Closed-form bounds for a benzenoid C₃₄H₂₀ hydrocarbon of eight rings in the Hubbard model

The molecule is C₃₄H₂₀, with the SMILES c1ccc2cc3cc4c(ccc5ccc6cc7cc8ccccc8cc7cc6c54)cc3cc2c1. Its 34 carbons, numbered in that order, have one π orbital each, and the 41 bonds are 1–2–…–29, 30–31–32–33–34, 1–34, 4–33, 6–31, 8–29, 9–30, 12–29, 15–28, 17–26 and 19–24. The Hamiltonian is H = −t Σ hᵢⱼ + U Σ nᵢ↑nᵢ↓, where hᵢⱼ = Σσ (c†ᵢσ cⱼσ + h.c.) hops along a bond. Here t = 1 and U = 6, so energies are in units of t.

We bracket E₀, the lowest energy of this finite lattice model with 34 π electrons, from the bond graph and its spectrum. Working figures are rounded, while bounds come from interval arithmetic.

Bounds are rounded outwards (lower ones down, upper ones up), and working figures to the nearest. Gaps and percentages come from the printed bounds.

The graph is bipartite, with the 17 atoms 1, 3, 5, 7, 9, 11, 13, 15, 17, 19, 21, 23, 25, 27, 29, 31 and 33 on one sublattice and 17 on the other, so by Lieb's theorem the ground state has spin 0. Its adjacency matrix A has no zero eigenvalues, and the eigenvalues are ±x, where y = x² solves y¹⁷ − 41y¹⁶ + 758y¹⁵ − … − 576 = 0. So x = 2.56608, 2.43101, 2.30363, 2.07837, 1.86763, 1.63558, 1.52149, 1.41421 (twice), 1.23678, 1.17828, 1.06040, 1, 0.76710, 0.74505, 0.38988 and 0.25106. Dropping the repulsion gives E₀ ≥ −2Σx ≥ −47.722.

At half filling the repulsion equals 3Σ(nᵢ − 1)². Shared equally among each atom's bonds, it leaves 41 dimers, whose lowest states are singlets at w/2 − √(w²/4 + 4), with w the mean of 6/degree over the two ends.

degrees | bonds | w | energy ≥
2 and 2 | 8 | 3 | −1.0000
2 and 3 | 24 | 5/2 | −1.1085
3 and 3 | 9 | 2 | −1.2361

These add up to −45.7289. Give each atom all of its repulsion and half of each hop. Its d neighbours act as one orbital with hopping √d/2, so that star's lowest energy is 1.5 − √(2.25 + d). With 20 of degree 2 and 14 of degree 3, E₀ ≥ −20×0.5616 − 14×0.7913 = −22.3102.

Langer and Mattis's bound splits H − 51 by spin, into two copies of Tσ + 1.5Σsᵢ(nᵢσ − ½), where Tσ is one spin's hopping and sᵢ = 2nᵢ,−σ − 1 = ±1 is conserved. With s the diagonal matrix of those signs, each is at least −½tr√(A² + 2.25 − 1.5(As + sA)). Changing sign on one sublattice reverses only the last term, so by concavity it can be dropped:
E₀ ≥ 51 − tr√(A² + 2.25) ≈ 51 − 2(2.9723 + 2.8565 + 2.7489 + 2.5631 + 2.3954 + 2.2193 + 2.1366 + 2×2.0616 + 1.9441 + 1.9074 + 1.8370 + 1.8028 + 1.6848 + 1.6748 + 1.5498 + 1.5209) = −20.8738, and the certified bound is E₀ ≥ −20.874.

For upper bounds, let the two spins fill the negative levels of −A with opposite staggered potentials ±Δ. At Δ = 2.6, with ω = √(x² + Δ²), each eigenvalue ±x contributes −x²/ω to the hopping energy and Δ/ω to the total staggered moment.

x | eigenvalues | ω | x²/ω | Δ/ω
2.56608 | 2 | 3.65305 | 1.80254 | 0.71173
2.43101 | 2 | 3.55947 | 1.66031 | 0.73045
2.30363 | 2 | 3.47372 | 1.52767 | 0.74848
2.07837 | 2 | 3.32861 | 1.29773 | 0.78111
1.86763 | 2 | 3.20126 | 1.08958 | 0.81218
1.63558 | 2 | 3.07166 | 0.87090 | 0.84645
1.52149 | 2 | 3.01246 | 0.76845 | 0.86308
1.41421 | 4 | 2.95973 | 0.67573 | 0.87846
1.23678 | 2 | 2.87917 | 0.53127 | 0.90304
1.17828 | 2 | 2.85453 | 0.48637 | 0.91083
1.06040 | 2 | 2.80793 | 0.40045 | 0.92595
1.00000 | 2 | 2.78568 | 0.35898 | 0.93334
0.76710 | 2 | 2.71080 | 0.21707 | 0.95913
0.74505 | 2 | 2.70464 | 0.20524 | 0.96131
0.38988 | 2 | 2.62907 | 0.05782 | 0.98894
0.25106 | 2 | 2.61209 | 0.02413 | 0.99537

The hopping energy is −25.29994, and the moment per atom is m = 0.872254. Each atom's double occupancy is (1 − mᵢ²)/4, and uneven moments only lower the total, so this spin-density wave's repulsion is at most 51(1 − m²) ≈ 12.19782, and E₀ ≤ −13.102. A self-consistent unrestricted determinant reaches −13.129, with |n↑ − n↓| = 0.89 (1, 2, 3, 5, 7, 10, 11, 13, 14, 16, 18, 20, 21, 22, 23, 25, 27, 30, 32, 34), 0.85 (29) and 0.84 (4, 6, 8, 9, 12, 15, 17, 19, 24, 26, 28, 31, 33) on the atoms in brackets.

A product of singlets puts the six-electron ground state on the hexagons {1, 2, 3, 4, 33, 34}, {6, 7, 8, 9, 30, 31}, {12, 13, 14, 15, 28, 29} and {17, 18, 19, 24, 25, 26} (at most −2.6485 each) and the two-electron one on 10–11, 20–21 and 22–23 (3 − √13 = −0.6056 each), and leaves one electron on each of atoms 5, 16, 27 and 32. The other 14 bonds average to zero, so E₀ ≤ −12.410.

With the unrestricted determinant, −20.874 ≤ E₀ ≤ −13.129, a gap of 59% of that state's binding energy from separate atoms. Redoing the closed-form constructions at other U, with Δ retuned (to 0, the free determinant, for U ≤ 1), gives:

U | E₀ ≥ | ≤ spin-density wave | ≤ product of singlets | gap to the best of these
0.5 | −43.744 | −43.471 | −34.397 | 0.63%
1 | −40.265 | −39.221 | −31.089 | 2.7%
2 | −34.495 | −30.726 | −25.345 | 12%
4 | −26.281 | −18.752 | −17.160 | 40%
8 | −17.142 | −10.003 | −9.608 | 71%
16 | −9.689 | −5.092 | −4.979 | 90%